Ising model on the chain: how to share the energy among clusters

The infinite chain has a site at every integer x, and R is the distance between two sites. Each site has a spin σ = ±1, and H = Σ J σᵢσⱼ, counting each pair once, with couplings labelled by symmetry class.

class | R² | example | pairs per site
1 | 1 | 0 to 1 | 1
2 | 4 | 0 to 2 | 1
3 | 9 | 0 to 3 | 1
5 | 25 | −4 to 1 | 1

Bound the ground-state energy per site, E₀, for (J₁, J₂, J₃, J₅) = (4, 1, −1, 1), (3, 1, −1, 1) and (−8, 2, 2, −1).

With spatial averages C = ⟨σᵢσⱼ⟩, the energy per site is E = J₁C₁ + J₂C₂ + J₃C₃ + J₅C₅. If a cluster's energy ε averages to E over its symmetry images, then E₀ ≥ min ε. Equal shares divide each coefficient by the number of such terms in the cluster. Optimized shares, from a linear program, move weight between terms that are congruent under the lattice's symmetries. Consistent marginals also allow differences of congruent products that are not in H, which average to zero too. Every bound is checked exactly on all states. The clusters need not be nested, and a site's letter also stands for its value.

sites | cluster | terms in C₁, C₂, C₃, C₅ | states up to symmetry
4 | a at −2, b at 0, c at 1, d at 3 | 1, 2, 2, 1 | 10
5 | a at −3, b at −2, c at 0, d at 2, e at 3 | 2, 2, 2, 2 | 20
7 | a at −2, b at −1, c at 0, d at 1, e at 2, f at 3, g at 4 | 6, 5, 4, 2 | 72
8 | a at −3, b at −2, c at −1, d at 0, e at 1, f at 2, g at 3, k at 4 | 7, 6, 5, 3 | 136
11 | a at −4, b at −3, c at −2, d at −1, e at 0, f at 1, g at 2, k at 3, l at 4, m at 5, o at 6 | 10, 9, 8, 6 | 1056

The 4-site cluster can be checked by hand. The table below lists its states up to symmetry and a flip of all spins, with their sums of the terms in C₁, C₂, C₃, C₅, and their energies.
For (4, 1, −1, 1), equal shares for (C₁, C₂, C₃, C₅) are (4, 1/2, −1/2, 1), which gives ε₁ ≥ −7.
For (3, 1, −1, 1), equal shares are (3, 1/2, −1/2, 1), which gives ε₂ ≥ −6.
For (−8, 2, 2, −1), equal shares are (−8, 1, 1, −1), which gives ε₃ ≥ −13.

abcd | sums of its terms | 2ε₁ | 2ε₂ | ε₃
++++ | 1, 2, 2, 1 | 10 | 8 | −5
+++− | 1, 0, 0, −1 | 6 | 4 | −7
++−+ | −1, 0, 0, 1 | −6 | −4 | 7
++−− | −1, 2, −2, −1 | −6 | −4 | 9
+−+− | −1, −2, 2, −1 | −14 | −12 | 9
+−−+ | 1, −2, −2, 1 | 10 | 8 | −13

For (4, 1, −1, 1), take σ = −1 only where x ≡ 0 mod 2 (2-site cell). Its moments (C₁, C₂, C₃, C₅) are (−1, 1, −1, −1), so E₀ ≤ −3. The table gives a lowest state of each cluster under equal shares, and its lower bounds. Gaps, in brackets, are relative to the ordering energy (a uniformly random configuration’s energy minus this one’s), 3. Consistent marginals gain nothing over optimized shares on these clusters. An entry “same” repeats the bound to its left.

sites | lowest state | equal | optimized
4 | +−+− | −7 (133%) | same
5 | +−+−+ | −7 (133%) | same
7 | +−−+−−+ | −59/15 (31%) | −3
8 | +−++−−+− | −383/105 (22%) | −3
11 | +−++−++−−+− | −67/20 (12%) | −3

So E₀ = −3. On 7 sites equal shares pick +−−+−−+, which, averaged over the cluster's symmetries, gives ⟨bc⟩ = 1 but ⟨ab⟩ = −1, although these are congruent.

For (3, 1, −1, 1), take σ = −1 only where x ≡ 0, 1, 3, 4, 7 mod 10 (10-site cell). Its moments are (−1/5, −3/5, 3/5, −1), so E₀ ≤ −14/5. Gaps, in brackets, are relative to the ordering energy, 14/5. Consistent marginals gain nothing over optimized shares on these clusters.

sites | lowest state | equal | optimized
4 | +−+− | −6 (114%) | same
5 | +−+−+ | −6 (114%) | same
7 | +−−+−−+ | −18/5 (29%) | −14/5
8 | +−++−−+− | −338/105 (15%) | −14/5
11 | +−++−++−−+− | −59/20 (5.4%) | −14/5

So E₀ = −14/5.

For (−8, 2, 2, −1), take σ = −1 only where x ≡ 0, 1, 2 mod 6 (6-site cell). Its moments are (1/3, −1/3, −1, 1/3), so E₀ ≤ −17/3. Gaps, in brackets, are relative to the ordering energy, 17/3. Consistent marginals gain nothing over optimized shares on these clusters.

sites | lowest state | equal | optimized
4 | +−−+ | −13 (129%) | same
5 | ++−++ | −13 (129%) | same
7 | ++−−−++ | −103/15 (21%) | −17/3
8 | +++−−−++ | −45/7 (13%) | −17/3
11 | +++−−−+++−− | −31/5 (9.4%) | −17/3

So E₀ = −17/3.

The linear programs for the two largest clusters took 0.07 s on 8 sites and 1 s on 11 sites.